A particle in a floor plan of twelve rectangles

· A · · ·
· B · · ·
C D E F G
H I J K ·
· · · L ·

The columns are 2, 2, 1, 1 and 4 wide, and the rows, from the top, 1, 2, 3, 2 and 1 high. Bound the lowest eigenvalue λ of the continuum −∇² in the lettered region, with ψ = 0 on its walls. Which shared edges matter most to the lower bound?

Bounds are rounded outwards (lower ones down, upper ones up). Gaps and losses come from the printed bounds.

Enlarging the region lowers λ, so the enclosing 10×9 box gives λ ≥ π²(1/100 + 1/81) ≥ 0.2205. Rounding it into a disc of the same area 49 also lowers it (Faber–Krahn), so λ ≥ 2.4048²π/49 ≥ 0.3707. Along a wall-to-wall chord of length ℓ, the kinetic energy is at least π²/ℓ² per unit probability. Summed over the axis-parallel chords through a point, 1/ℓ² is 1/100 + 1/64 = 41/1600 in D; 1/100 + 1/36 = 17/450 in F; 1/64 + 1/36 = 25/576 in I; 1/100 + 1/25 = 1/20 in C and E; 1/36 + 1/36 = 1/18 in K; 1/36 + 1/25 = 61/900 in H and J; and no less in A, B, G and L. So λ ≥ 41π²/1600 ≥ 0.2529.

The inscribed 6×5 rectangle CDEFHIJK gives λ ≤ 61π²/900 ≤ 0.6690. A better trial state mixes the normalized ground states of three rectangles, each extended by zero: u₁ on CDEFHIJK (6×5, level 0.6690), u₂ on CDEFG (10×3, level 1.196) and u₃ on ABDI (2×8, level 2.622). Where they overlap, (∫uᵢuⱼ, ∫∇uᵢ·∇uⱼ) is (0.536, 0.265) for u₁u₂; (0.546, 0.235) for u₁u₃; (0.337, 0.0854) for u₂u₃. These are rounded to the safe side, and ψ = 10u₁ + 2u₂ + u₃ has ∫ψ² ≥ 138.708 and ∫|∇ψ|² ≤ 89.9476, so λ ≤ 0.6485.

Hersch's method gives each shared edge its own number p, and adds p∫ψ² over that edge to the energy on one side and −p∫ψ² on the other, which changes nothing in total. Each rectangle then separates into intervals with these Robin coefficients at their ends (∞ at walls), and λ is at least the lowest rectangle's level. The table gives each interval's two coefficients and its ground state, with rounded constants and coordinates measured within the rectangle, and adds up the exact levels, each rounded down.

rectangle | x ends: ground state | y ends: ground state | level ≥
A | (∞, ∞): sin(πx/2) | (−1.56, ∞): sinh(1.37(1−y)) | 2.467 − 1.881 = 0.586
B | (∞, ∞): sin(πx/2) | (−1.38, 1.56): sinh(1.38(2−y) + 1.4) | 2.467 − 1.903 = 0.564
C | (∞, −0.41): sin(0.361x) | (0.29, ∞): sin(0.661(3−y)) | 0.130 + 0.437 = 0.567
D | (0.41, 0.22): cos(0.528x − 0.66) | (0.23, 1.38): sin(0.535(3−y) + 0.37) | 0.278 + 0.286 = 0.564
E | (−0.22, 0.43): cos(0.328x + 0.59) | (0.34, ∞): sin(0.678(3−y)) | 0.107 + 0.460 = 0.567
F | (−0.43, 0.73): sinh(0.112(1−x) + 0.16) | (0.69, ∞): sin(0.768(3−y)) | −0.013 + 0.589 = 0.576
G | (−0.73, ∞): sinh(0.726(4−x)) | (∞, ∞): sin(πy/3) | −0.527 + 1.096 = 0.569
H | (∞, −0.3): sin(0.526x) | (∞, −0.29): sin(0.538y) | 0.277 + 0.289 = 0.566
I | (0.3, 0.15): cos(0.453x − 0.59) | (∞, −0.23): sin(0.603y) | 0.204 + 0.363 = 0.567
J | (−0.15, 0.66): cos(0.592x + 0.25) | (∞, −0.34): sin(0.475y) | 0.350 + 0.225 = 0.575
K | (−0.66, ∞): sin(0.976(1−x)) | (3.06, −0.69): sinh(0.616y + 0.20) | 0.953 − 0.380 = 0.573
L | (∞, ∞): sin(πx) | (∞, −3.06): sinh(3.05y) | 9.869 − 9.280 = 0.589

Hence λ ≥ 0.564, set by B and D. Subdividing tightens this. Each row below uses the optimal p on its grid for the lower bound, and Rayleigh–Ritz with piecewise biquadratic functions for the upper one. Graded parts grow as 1:3:5:… from both ends.

parts per side | numbers p | functions | lower | upper | gap/upper | time
1 | 14 | 29 | 0.567 | 0.606 | 6.4% | 8 ms
2 equal | 76 | 153 | 0.574 | 0.598 | 4.0% | 20 ms
4 equal | 344 | 689 | 0.583 | 0.596 | 2.2% | 40 ms
8 equal | 1456 | 2913 | 0.5890 | 0.5943 | 0.89% | 0.1 s
8 graded | 1456 | 2913 | 0.5914 | 0.5938 | 0.40% | 0.1 s
16 graded | 5984 | 11969 | 0.59297 | 0.59366 | 0.12% | 0.6 s

The certificate's 0.564 closes 87% of the gap between Faber–Krahn's 0.3707 and the upper bound 0.59366.

The undivided rectangles give 0.5679 with optimal p. Here one edge at a time is held at p = 0, a plain Neumann cut, and the others are re-optimized.

edge | size of its best p | λ ≥ | loss
B–D | 1.38 | 0.4617 | 0.1062
C–D | 0.41 | 0.4880 | 0.0799
E–F | 0.44 | 0.5070 | 0.0609
F–G | 0.73 | 0.5161 | 0.0518
D–E | 0.23 | 0.5202 | 0.0477
D–I | 0.23 | 0.5406 | 0.0273
J–K | 0.66 | 0.5427 | 0.0252
F–K | 0.70 | 0.5509 | 0.0170
E–J | 0.34 | 0.5525 | 0.0154
H–I | 0.31 | 0.5567 | 0.0112
C–H | 0.28 | 0.5583 | 0.0096
I–J | 0.15 | 0.5641 | 0.0038
K–L | 3.06 | 0.5654 | 0.0025
A–B | 1.57 | 0.5676 | 0.0003

The largest p, 3.06 at K–L, isn't the most needed: its two rectangles hold 1.1% of the best trial state, and those of B–D hold 42%.